Is the CCSD density matrix that of any state? H₂BNH⁻ with B–N at 2.3 Å, (8e, 8o)

The model geometry is planar Cs, with these bond lengths in Å: B–N 1.37; B–H1 1.26; B–H2 1.25; N–H3 1.03. Angles: H1–B–N 126°, H2–B–N 120°, H3–N–B 109°. Dihedral: H1–B–N–H3 0°. From there B–N is set to 2.3 Å, the pieces moving rigidly. H is the Coulomb Hamiltonian of 8 electrons in the 8 natural orbitals of a ¹A′ CASSCF/cc-pVDZ solution, with 4 inner orbitals (4 a′) kept full. This finite model is defined by its integrals in double precision, and its lower bounds say nothing about the continuum.

Orbitals (Cs labels; main atomic weights):
1 (a′): σ(B–H2); H2 1s 53%, B 2p 30%
2 (a′): σ(N–H3); N 2p 55%, H3 1s 40%
3 (a′): σ(B–N); N 2p 60%, B 2p 26%
4 (a″): π(B–N); N 2p 63%, B 2p 34%
5 (a″): π*(B–N); B 2p 61%, N 2p 36%
6 (a′): σ*(B–N); B 2p 36%, N 2p 35%
7 (a′): σ*(N–H3); H3 1s 53%, N 2p 32%
8 (a′): σ*(B–H2); H2 1s 45%, B 2p 36%

The determinant Φ with occupations |22220000⟩ lies at −80.6050 hartree. E is H's lowest singlet eigenvalue, in millihartree (mEh) from there, and −E will be called the correlation energy. Which positivity conditions do the CCSD moments break, and does that take the CCSD energy below E?

Energy bounds are rounded outwards (lower ones down, upper ones up), and the Hartree–Fock, MP2, CCSD and CCSD(T) energies towards E. The bounds' gaps, and the percentages that follow, come from the printed numbers.

⟨H⟩ is linear in the one- and two-electron density matrices (the moments), so its minimum under conditions that every state obeys is a lower bound, here certified in interval arithmetic. The minimizing moments are called the optimum. With annihilators a, occupations n = a†a and their total N, ⟨B†B⟩ ≥ 0 for any linear combination B of monomials aa (D), a†a† (Q) or a†a (G). For aaa (T1) or a†aa (T2), the three-electron terms cancel in ⟨B†B + BB†⟩ ≥ 0. The moments are spin-invariant, and obey the sum rules ⟨X(N − 8)⟩ = ⟨XS_z⟩ = 0 for X = 1 or a†a.

Full CI (924 ¹A′ functions) gives a state Ψ with the leading weights |22220000⟩ 0.773, |22202000⟩ 0.105, |22111100⟩ 0.045, |22020200⟩ 0.031, |22002200⟩ 0.011, |20220020⟩ 0.0076. Ψ proves E ≤ −185.59 and is numerically exact, so a lower bound's gap to that is its own slack. MP2, CCSD (iterated from the CISD amplitudes) and CCSD(T) are floating-point values for the same H, on the restricted Hartree–Fock solution that Φ relaxes to. Its HOMO–LUMO gap is 0.37 hartree. In mEh from Φ, it lies at −23.18, MP2 at −107.80, CCSD at −175.73 and CCSD(T) at −196.16.

The CCSD moments are symmetrized matrix elements between its left (Λ) and right states. They obey the sum rules and give its energy, but since the two states differ, squares need not be positive. Like the optima, they are uncertified. In this selection, n with no arrow counts both spins, and S is an orbital's spin.
rounded mean of | Ψ | CCSD | DQG+T1+T2 | DQG
n₁ | 1.978 | 1.979 | 1.978 | 1.973
n₂ | 1.971 | 1.972 | 1.971 | 1.966
n₃ | 1.857 | 1.867 | 1.844 | 1.839
n₄ | 1.702 | 1.817 | 1.706 | 1.702
n₅ | 0.298 | 0.182 | 0.294 | 0.297
n₆ | 0.146 | 0.136 | 0.159 | 0.166
n₇ | 0.029 | 0.028 | 0.029 | 0.033
n₈ | 0.020 | 0.019 | 0.020 | 0.024
a†₅↑a†₅↓a₄↓a₄↑ | −0.311 | −0.240 | −0.303 | −0.311
a†₆↑a†₆↓a₃↓a₃↑ | −0.195 | −0.186 | −0.202 | −0.212
a†₇↑a†₇↓a₂↓a₂↑ | −0.100 | −0.099 | −0.100 | −0.110
S₃·S₄ | −0.032 | −0.042 | −0.034 | −0.038
S₅·S₆ | −0.032 | −0.042 | −0.033 | −0.035

An eigenvalue is the least value of a condition's mean square over B with coefficients of norm 1. For the CCSD moments:
condition | eigenvalue | its operator B
D | −0.0062 | 0.89 a₅↓a₅↑ − 0.39 a₆↓a₆↑ + 0.23 a₄↓a₄↑ + …
Q | −0.0061 | 0.87 a†₄↑a†₄↓ − 0.42 a†₃↑a†₃↓ + 0.23 a†₅↑a†₅↓ + …
G | −0.013 | 0.50 a†₄↑a₅↑ + 0.50 a†₄↓a₅↓ − 0.47 a†₃↑a₆↑ − 0.47 a†₃↓a₆↓ + …
T1 | −0.0085 | 0.61 a₆↑a₅↑a₄↓ + 0.47 a₅↓a₅↑a₃↑ − 0.45 a₆↑a₅↓a₄↑ − 0.22 a₅↑a₄↓a₃↑ − 0.21 a₆↑a₄↓a₄↑ + …
T2 | −0.021 | 0.42 n₅↑a₄↑ − 0.35 a†₄↓a₅↓a₄↑ + 0.33 a†₃↓a₆↓a₄↑ + 0.32 n₅↓a₄↑ + 0.29 a†₃↑a₆↑a₄↑ + …

CCSD violates D, for example on orbitals 4 [π(B–N)] and 5 [π*(B–N)]. Take B₁ = a₄↓a₄↑ and B₂ = a₅↓a₅↑.
rounded mean of | Ψ | CCSD
B₁†B₁ = n₄↑n₄↓ | 0.825 | 0.878
B₂†B₂ = n₅↑n₅↓ | 0.123 | 0.061
B₁†B₂ = a†₄↑a†₄↓a₅↓a₅↑ | −0.311 | −0.240
In the last column the cross term's size exceeds the Cauchy–Schwarz limit √(0.878×0.061) = 0.231. For B = B₁ + 4B₂, ⟨B†B⟩ = 0.878 + 16×0.061 − 8×0.240 = −0.066, against 0.305 in Ψ.

CCSD violates Q, for example on orbitals 4 [π(B–N)] and 5 [π*(B–N)]. Take B₁ = a†₅↑a†₅↓ and B₂ = a†₄↑a†₄↓.
rounded mean of | Ψ | CCSD
B₁†B₁ = (1−n₅↑)(1−n₅↓) = 1 − n₅↑ − n₅↓ + n₅↑n₅↓ | 0.825 | 0.879
B₂†B₂ = (1−n₄↑)(1−n₄↓) = 1 − n₄↑ − n₄↓ + n₄↑n₄↓ | 0.123 | 0.061
B₁†B₂ = a₅↓a₅↑a†₄↑a†₄↓ = a†₄↑a†₄↓a₅↓a₅↑ | −0.311 | −0.240
In the last column the cross term's size exceeds the Cauchy–Schwarz limit √(0.879×0.061) = 0.232. For B = B₁ + 4B₂, ⟨B†B⟩ = 0.879 + 16×0.061 − 8×0.240 = −0.065, against 0.305 in Ψ.

CCSD violates G, for example on orbitals 3 [σ(B–N)], 4 [π(B–N)], 5 [π*(B–N)] and 6 [σ*(B–N)]. Take B₁ = a†₅↓a₄↓, B₂ = a†₄↑a₅↑ and B₃ = a†₃↑a₆↑.
rounded mean of | Ψ | CCSD
B₁†B₁ = n₄↓(1−n₅↓) = n₄↓ − n₄↓n₅↓ | 0.8408 | 0.8968
B₂†B₂ = (1−n₄↑)n₅↑ = n₅↑ − n₄↑n₅↑ | 0.1390 | 0.0789
B₃†B₃ = (1−n₃↑)n₆↑ = n₆↑ − n₃↑n₆↑ | 0.0621 | 0.0549
B₁†B₂ = a†₄↓a₅↓a†₄↑a₅↑ = a†₄↑a†₄↓a₅↓a₅↑ | −0.3110 | −0.2397
B₁†B₃ = a†₄↓a₅↓a†₃↑a₆↑ = −a†₃↑a†₄↓a₆↑a₅↓ | −0.1187 | −0.1263
B₂†B₃ = a†₅↑a₄↑a†₃↑a₆↑ = −a†₃↑a†₅↑a₆↑a₄↑ | 0.0616 | 0.0616
For B = B₁ + 5B₂ − 3B₃, the last column gives ⟨B†B⟩ = 0.8968 + 25×0.0789 + 9×0.0549 − 10×0.2397 + 6×0.1263 − 30×0.0616 = −0.1238, against 0.6289 in Ψ.

CCSD violates T1, for example on orbitals 3 [σ(B–N)], 4 [π(B–N)], 5 [π*(B–N)] and 6 [σ*(B–N)]. Take B₁ = a₆↓a₆↑a₄↑ and B₂ = a₆↑a₅↑a₃↓ (braces are anticommutators).
rounded mean of | Ψ | CCSD
{B₁†, B₁} = n₄↑n₆↑n₆↓ + (1−n₄↑)(1−n₆↑)(1−n₆↓) = 1 − n₄↑ − n₆↑ − n₆↓ + n₄↑n₆↑ + n₄↑n₆↓ + n₆↑n₆↓ | 0.1418 | 0.0988
{B₂†, B₂} = n₃↓n₅↑n₆↑ + (1−n₃↓)(1−n₅↑)(1−n₆↑) | 0.0054 | 0.0015
{B₁†, B₂} = −[n₆↑ + (1−n₆↑)]a†₄↑a†₆↓a₅↑a₃↓ = −a†₄↑a†₆↓a₅↑a₃↓ | 0.0150 | 0.0178
In the last column the cross term's size exceeds the Cauchy–Schwarz limit √(0.0988×0.0015) = 0.0122. For B = B₁ − 4B₂, ⟨B†B + BB†⟩ = 0.0988 + 16×0.0015 − 8×0.0178 = −0.0196, against 0.1082 in Ψ.

CCSD violates T2, for example on orbitals 3 [σ(B–N)], 4 [π(B–N)], 5 [π*(B–N)] and 6 [σ*(B–N)]. Take B₁ = a†₅↓a₄↑a₃↑, B₂ = a†₅↓a₆↑a₄↑ and B₃ = a†₄↓a₄↑a₃↑.
rounded mean of | Ψ | CCSD
{B₁†, B₁} = n₃↑n₄↑(1−n₅↓) + (1−n₃↑)(1−n₄↑)n₅↓ = n₅↓ + n₃↑n₄↑ − n₃↑n₅↓ − n₄↑n₅↓ | 0.8042 | 0.8393
{B₂†, B₂} = n₄↑(1−n₅↓)n₆↑ + (1−n₄↑)n₅↓(1−n₆↑) | 0.1448 | 0.0995
{B₃†, B₃} = n₃↑n₄↑(1−n₄↓) + (1−n₃↑)(1−n₄↑)n₄↓ | 0.0043 | 0.0025
{B₁†, B₂} = −[n₄↑(1−n₅↓) − (1−n₄↑)n₅↓]a†₃↑a₆↑ = −(n₄↑ − n₅↓)a†₃↑a₆↑ | 0.0168 | −0.0131
{B₁†, B₃} = −[n₃↑n₄↑ − (1−n₃↑)(1−n₄↑)]a†₄↓a₅↓ = (1 − n₃↑ − n₄↑)a†₄↓a₅↓ | 0.0124 | 0.0375
{B₂†, B₃} = −[n₄↑ + (1−n₄↑)]a†₄↓a†₆↑a₅↓a₃↑ = −a†₄↓a†₆↑a₅↓a₃↑ | 0.0150 | 0.0178
For B = B₁ + 2B₂ − 13B₃, the last column gives ⟨B†B + BB†⟩ = 0.8393 + 4×0.0995 + 169×0.0025 − 4×0.0131 − 26×0.0375 − 52×0.0178 = −0.2932, against 1.0749 in Ψ.

The lower bounds L are:
conditions | L | gap over −E | seconds
DQ | −1963.25 | 958% | 0.3
DQG | −201.96 | 8.8% | 0.4
DQG+T1 | −192.69 | 3.8% | 0.8
DQG+T1+T2 | −188.24 | 1.4% | 5.8
Each comes with an identity ⟨H⟩ − L = a sum of squares, which holds for any moments that obey the sum rules. Split by condition, the certificates found give, in mEh:
certificate | moments | D | Q | G | T1 | T2 | rounding | ⟨H⟩ − L
DQ | Ψ | 858.62 | 919.03 | – | – | – | 0.01 | 1777.66
DQ | CCSD | 859.87 | 927.65 | – | – | – | 0.00 | 1787.52
DQG | Ψ | 1.33 | 2.50 | 12.52 | – | – | 0.02 | 16.37
DQG | CCSD | 1.32 | 2.79 | 22.13 | – | – | −0.01 | 26.23
DQG+T1 | Ψ | 0.57 | 0.60 | 4.11 | 1.80 | – | 0.02 | 7.10
DQG+T1 | CCSD | 0.72 | 1.06 | 13.54 | 1.65 | – | −0.01 | 16.96
DQG+T1+T2 | Ψ | 0.01 | 0.05 | 1.10 | 0.06 | 1.41 | 0.02 | 2.65
DQG+T1+T2 | CCSD | 0.09 | 0.49 | 5.61 | 0.34 | 5.98 | 0.00 | 12.51

CCSD is at least 9.86 mEh above E (about 5.3% of −E), although no state has its moments. DQG+T1 already shows that CCSD(T) is below E, and DQG+T1+T2 puts it at least 7.92 mEh below (about 4.3% of −E). MP2 is at least 77.79 mEh above E (about 42% of −E).